Effective mass along ∇x from the ground state's density, in a tetragonal lattice with space group P4₂/mnm

In the infinite continuum, H = −∇² + (∇²√ρ)/√ρ has ground state √ρ, where

ρ = 1 + 0.35 C₁ − 0.25 C₂ − C₃
C₁ = cos 2z
C₂ = cos x cos z + cos y cos z
C₃ = sin x sin y cos z

The coordinates are the phases of the reciprocal basis vectors, in which ∇² = ∂x² + ∂y² + 0.25∂z². For small k along ∇x the lowest band is φ|k|². Bound φ = m/m*, which is also a mean-field condensate's superfluid fraction at this density.

Bounds are rounded outwards (lower ones down, upper ones up). Percentages come from the printed numbers.

For periodic u, the state √ρ exp(iκ(x + u)) has energy κ²J, where J = ⟨ρ|∇(x + u)|²⟩ is a mean over the cell. The best u is exact to order κ², so φ = min J. Subdividing the cell proves 0.24 ≤ ρ ≤ 2.42, so φ ≥ 0.24. By Cauchy–Schwarz, any conserved current also gives a lower bound. A uniform one gives φ ≥ 1/⟨1/ρ⟩ ≥ 0.80, and straight streamlines (Leggett) the mean of each line's harmonic mean, φ ≥ 0.85. At fixed x, ρ averages to 1, so no u(x) improves on φ ≤ 1.

Any u has a residual r = ∇·ρ∇(x + u), and correcting it would lower J by exactly ⟨r (−∇·ρ∇)⁻¹ r⟩. Replacing ρ there by its extremes puts the minimum between J − R/0.24 and J − R/2.42, where R = ⟨r (−∇²)⁻¹ r⟩. These 16 waves are needed, with −∇²f = tf:

wave | t | mean square
f₁ = sin x cos z | 1.25 | 1/4
f₂ = cos x sin y cos z | 2.25 | 1/8
f₃ = sin y | 1 | 1/2
f₄ = sin x cos y | 2 | 1/4
f₅ = sin y cos 2z | 2 | 1/4
f₆ = sin x cos y cos 2z | 3 | 1/8
f₇ = sin x cos 3z | 3.25 | 1/4
f₈ = sin 2x | 4 | 1/2
f₉ = cos x sin y cos 3z | 4.25 | 1/8
f₁₀ = cos 2x sin y | 5 | 1/4
f₁₁ = sin 2x cos 2z | 5 | 1/4
f₁₂ = cos x sin 2y | 5 | 1/4
f₁₃ = cos 2x sin y cos 2z | 6 | 1/8
f₁₄ = cos x sin 2y cos 2z | 6 | 1/8
f₁₅ = sin 2x cos 2y | 8 | 1/4
f₁₆ = sin 2x cos 2y cos 2z | 9 | 1/8

∇x·∇C₁ = 0, ∇x·∇C₂ = −f₁ and ∇x·∇C₃ = f₂. So u = 0 has r = 0.25 f₁ − f₂ and R = 0.25²×(1/4)/1.25 + 1²×(1/8)/2.25 ≈ 0.068056, giving 0.716 ≤ φ ≤ 0.972, which gains nothing from below. Next vary u in f₁ and f₂.

−∇·(C₁∇f₁) = (3/8) f₁ + (7/8) f₇
−∇·(C₂∇f₁) = (1/2) f₄ + (3/4) f₆ + (1/2) f₈ + (5/8) f₁₁
−∇·(C₃∇f₁) = (1/8) f₅ − (1/2) f₁₀ − (5/8) f₁₃
−∇·(C₁∇f₂) = (7/8) f₂ + (11/8) f₉
−∇·(C₂∇f₂) = (1/4) f₃ + (3/8) f₅ + (3/4) f₁₀ + (3/4) f₁₂ + (7/8) f₁₃ + (7/8) f₁₄
−∇·(C₃∇f₂) = (1/4) f₈ + (5/16) f₁₁ − (1/2) f₁₅ − (9/16) f₁₆

With coefficients c₁ and c₂, J = 1 − 0.125 c₁ + 0.25 c₂ + 0.3453125 c₁² + 0.31953125 c₂². Near its minimum, u = 0.18 f₁ − 0.39 f₂ has J ≈ 0.9398 and
r = 0.001375 f₁ − 0.0030625 f₂ − 0.024375 f₃ + 0.0225 f₄ − 0.0140625 f₅ + 0.03375 f₆ − 0.055125 f₇ − 0.075 f₈ + 0.1876875 f₉ − 0.163125 f₁₀ − 0.09375 f₁₁ − 0.073125 f₁₂ − 0.1978125 f₁₃ − 0.0853125 f₁₄ + 0.195 f₁₅ + 0.219375 f₁₆.
Then R ≈ 0.00727 (its largest parts being 18% from f₁₀, 16% from f₁₅ and 14% from f₉), so 0.909 ≤ φ ≤ 0.937. The best u has the symmetry of ∇x·∇ρ, and all such waves up to a cutoff give:

symmetrized waves in u | J ≤ | φ ≥ | φ ≤ | width/(1 − φ) | time
5 with t ≤ 2.25 | 0.940 | 0.910 | 0.937 | 40% | 1 ms
14 with t ≤ 5 | 0.936 | 0.923 | 0.935 | 18% | 1 ms
31 with t ≤ 9 | 0.9331 | 0.9298 | 0.9328 | 4.4% | 2 ms
72 with t ≤ 16.25 | 0.93239 | 0.93160 | 0.93231 | 1.0% | 3 ms
159 with t ≤ 27 | 0.932183 | 0.932101 | 0.932175 | 0.11% | 4 ms
352 with t ≤ 46.25 | 0.9321595 | 0.9321531 | 0.9321588 | 0.0084% | 10 ms
555 with t ≤ 64.25 | 0.9321578 | 0.9321565 | 0.9321577 | 0.0018% | 23 ms

So 1.0727798 ≤ m*/m ≤ 1.0727813. Second order in ρ − 1 gives 1 − 0.068056, which is provably too low, by about 0.31% of 1 − φ. Along ∇z, φ lies in [0.9156, 0.9157], so that direction is heavier.

Changing the modulation gives:

ρ | second order | certified φ
1 + 0.175 C₁ − 0.125 C₂ − 0.5 C₃ | 0.9830 | [0.9835, 0.9836]
1 − 0.175 C₁ + 0.125 C₂ + 0.5 C₃ | 0.9830 | [0.9809, 0.9810]
1 + 0.35 C₁ − C₃ | 0.9444 | [0.9461, 0.9462]
1 + 0.35 C₁ − 0.25 C₂ | 0.9875 | [0.9882, 0.9883]